Magnetization steps of spins 1 on a sawtooth chain of 3 triangles

All 7 sites have spin s = 1. H = Σ J Sᵢ·Sⱼ over 9 bonds:
J = 2 on 1–2, 2–3, 3–4, 4–5, 5–6, 6–7
J = 1 on 1–3, 3–5, 5–7
Bound the lowest energy E(S) of each total spin. With M the total Sᶻ, which M are provably the ground state's in H − hM?

Bounds on E(S) are rounded outwards (lower ones down, upper ones up). Gaps, steps and percentages come from the printed numbers.

The polarized state has E(7) = 6×2 + 3×1 = 15. A magnon Σ uᵢS⁻ᵢ lowers this by ε if εuᵢ = Σⱼ J sⱼ(uᵢ − uⱼ). Here Σⱼ J sⱼ is 3 on {1,7}, 4 on {2,4,6} and 6 on {3,5}, which leads to ε(ε − 8)²(ε² − 6ε + 4)(ε² − 8ε + 14) = 0. The largest ε is 8 (2-fold). With each spin split into 2s spins 1/2, magnons are bosons whose hard cores and SᶻSᶻ repulsion (J > 0) only raise the energy, so E(7 − k) ≥ 15 − 8k, and ε is the saturation field. A mode with this ε has u = 1 on {2,4} and −2 on {3}, and 0 elsewhere.

For S = 2, split H − 2M into solvable pieces, whose minima add up to a lower bound. S(A) sums the spins on the sites A, and a ⊗ b → c gives the sizes of two spins and of their sum. M′ is a piece's own M:
  S₁·S₂ − M′ is least at 1 ⊗ 1 → 0: −2 − 1×0 = −2; likewise S₆·S₇
  S₃·S(2,4) is least at 1 ⊗ 2 → 1: −3; likewise S₅·S(4,6)
  0.5 S(1,2,3)² − M′ is least at spin 0: 0.5×0 − 1×0 = 0; likewise S(5,6,7)²
  0.5 S(3,4,5)² − M′ is least at spin 0: 0.5×0 − 1×0 = 0
Bonds in several pieces get their full J: 2×1 = 2 on 1–2, 2–3, 3–4 (and bonds equivalent by symmetry). The pieces' fields total 2×1 = 2 on 1, 2, 3, 5, 6, 7; 1 on 4. The field missing on single spins costs at most 1×1 = 1. Subtract the squares' s(s+1) terms, 9. The sum is −2×2 − 2×3 − 1 − 9 = −20, so at M = S, E(S) ≥ −20 + 2S.

A moment bound minimizes ⟨H⟩ requiring only ⟨O†O⟩ ≥ 0 for spin polynomials O of a given degree (at degree 3, scalars and vectors on connected sites), and that S² acts as S(S+1) in the moments used. From degree 2 it also uses two facts about a sector's lowest state: ⟨[H, Sᵢ·Sⱼ×Sₖ]⟩ = 0, and ⟨[O, [H, O]]⟩ ≥ 0 for O = Σ c Sᵢ·Sⱼ. At S = 2 the sizes are 12 (<0.1 s), 135 (<0.1 s) and 403 (0.2 s) moments. Certified bounds on E(S), with the pieces retuned for each S:
S | multiplets | magnons ≥ | pieces ≥ | degree 1 ≥ | degree 2 ≥ | degree 3 ≥ | trial ≤
6 | 6 | 7.000 | 6.000 | −0.606 | 6.629 | 6.993 | 7.000
5 | 21 | −1.000 | −2.000 | −6.462 | −0.338 | −0.181 | −0.160
4 | 49 | −9.000 | −8.000 | −10.942 | −5.968 | −5.604 | −5.521
3 | 84 | −17.000 | −14.000 | −14.201 | −10.280 | −10.073 | −10.032
2 | 105 | −25.000 | −16.000 | −16.590 | −13.246 | −12.922 | −12.772
1 | 91 | −33.000 | −18.000 | −18.001 | −15.027 | −14.892 | −14.881
0 | 36 | −41.000 | −18.000 | −17.889 | −15.103 | −14.888 | −14.883

Relative to the spectrum's width, about 15 + 14.883 = 29.883, the worst gaps to the trial energies are 87% for magnons (at S = 0), 13% for pieces (at S = 3), 25% for degree 1 (at S = 6), 1.6% for degree 2 (at S = 2) and 0.50% for degree 3 (at S = 2).

M = S is lowest wherever its trial energy − hS is below the lower bound − hS′ of every other spin S′. That proves these steps below saturation:
  M = 1 between h = −14.881 + 14.888 = 0.007 and −12.922 + 14.881 = 1.959
  M = 2 between h = −12.772 + 14.892 = 2.12 and −10.073 + 12.772 = 2.699
  M = 3 between h = −10.032 + 12.922 = 2.89 and −5.604 + 10.032 = 4.428
  M = 4 between h = −5.521 + 10.073 = 4.552 and −0.181 + 5.521 = 5.34
  M = 5 between h = −0.16 + 5.604 = 5.444 and 7 + 0.16 = 7.16
  M = 6 between h = 7 + 0.181 = 7.181 and 15 − 7 = 8
The widest of these, at 1/7 of the full M, spans 24% of the saturation field. The table leaves M = 0 undecided.